Symmetry sectors of spinless fermions on the complete graph of five sites

The bonds ⟨ij⟩ are 1–2, 1–3, 1–4, 1–5, 2–3, 2–4, 2–5, 3–4, 3–5, 4–5. N fermions have H = Σ [V nᵢnⱼ − t(cᵢ†cⱼ + cⱼ†cᵢ)]. Enclose the lowest eigenvalue E₀, and find its symmetry, for
  (a) N = 3; t = 1; V = 3
  (b) N = 3; t = −1; V = 4
  (c) N = 3; t = −2; V = 3
  (d) N = 3; t = −1; V = −1

(a) Label each site by its occupation, and order the creation operators by site. A symmetry relabels them, and reordering gives a sign. Split the 10 states by their signs under the site swap (1 2)(3 4) and the site swap (1 3)(2 4). In a sector, the amplitudes of a few configurations fix the rest, and each row below gives Hψ at one of them.

Sector (+ +), on 11100: one level, 12.

Sector (+ −), on 11100, 10101, 10011: [[8, 1, −1], [2, 9, −2], [−2, −2, 9]]. Its characteristic polynomial is x³ − 26x² + 217x − 588 = (x − 12)(x − 7)². The lowest root is 7.

Sector (− +), on 11100, 11001, 10011: [[8, −1, 1], [−2, 9, −2], [2, −2, 9]]. Its polynomial is that of (+ −).

Sector (− −), on 11100, 11001, 10101: [[8, −1, 1], [−2, 9, −2], [2, −2, 9]]. Its polynomial is that of (+ −).

So E₀ = 7, in sectors (+ −), (− +) and (− −). Every level of the other sector is at least 5.00 higher. A bound from the fully symmetric sector alone would have been false.

(b) Split the 10 states by their signs under the site swap (1 2)(3 4) and the site swap (1 3)(2 4).

Sector (+ +), on 11100: one level, 9.

Sector (+ −), on 11100, 10101, 10011: [[13, −1, 1], [−2, 12, 2], [2, 2, 12]]. Its polynomial is x³ − 37x² + 448x − 1764 = (x − 14)²(x − 9). The lowest root is 9.

Sector (− +), on 11100, 11001, 10011: [[13, 1, −1], [2, 12, 2], [−2, 2, 12]]. Its polynomial is that of (+ −).

Sector (− −), on 11100, 11001, 10101: [[13, 1, −1], [2, 12, 2], [−2, 2, 12]]. Its polynomial is that of (+ −).

So E₀ = 9, in sectors (+ +), (+ −), (− +) and (− −).

(c) Split the 10 states by their signs under the site swap (1 2)(3 4) and the site swap (1 3)(2 4).

Sector (+ +), on 11100: one level, 3.

Sector (+ −), on 11100, 10101, 10011: [[11, −2, 2], [−4, 9, 4], [4, 4, 9]]. Its polynomial is x³ − 29x² + 247x − 507 = (x − 13)²(x − 3). The lowest root is 3.

Sector (− +), on 11100, 11001, 10011: [[11, 2, −2], [4, 9, 4], [−4, 4, 9]]. Its polynomial is that of (+ −).

Sector (− −), on 11100, 11001, 10101: [[11, 2, −2], [4, 9, 4], [−4, 4, 9]]. Its polynomial is that of (+ −).

So E₀ = 3, in sectors (+ +), (+ −), (− +) and (− −).

(d) Split the 10 states by their signs under the site swap (1 2)(3 4) and the site swap (1 3)(2 4).

Sector (+ +), on 11100: one level, −6.

Sector (+ −), on 11100, 10101, 10011: [[−2, −1, 1], [−2, −3, 2], [2, 2, −3]]. Its polynomial is x³ + 8x² + 13x + 6 = (x + 1)²(x + 6). The lowest root is −6.

Sector (− +), on 11100, 11001, 10011: [[−2, 1, −1], [2, −3, 2], [−2, 2, −3]]. Its polynomial is that of (+ −).

Sector (− −), on 11100, 11001, 10101: [[−2, 1, −1], [2, −3, 2], [−2, 2, −3]]. Its polynomial is that of (+ −).

So E₀ = −6, in sectors (+ +), (+ −), (− +) and (− −).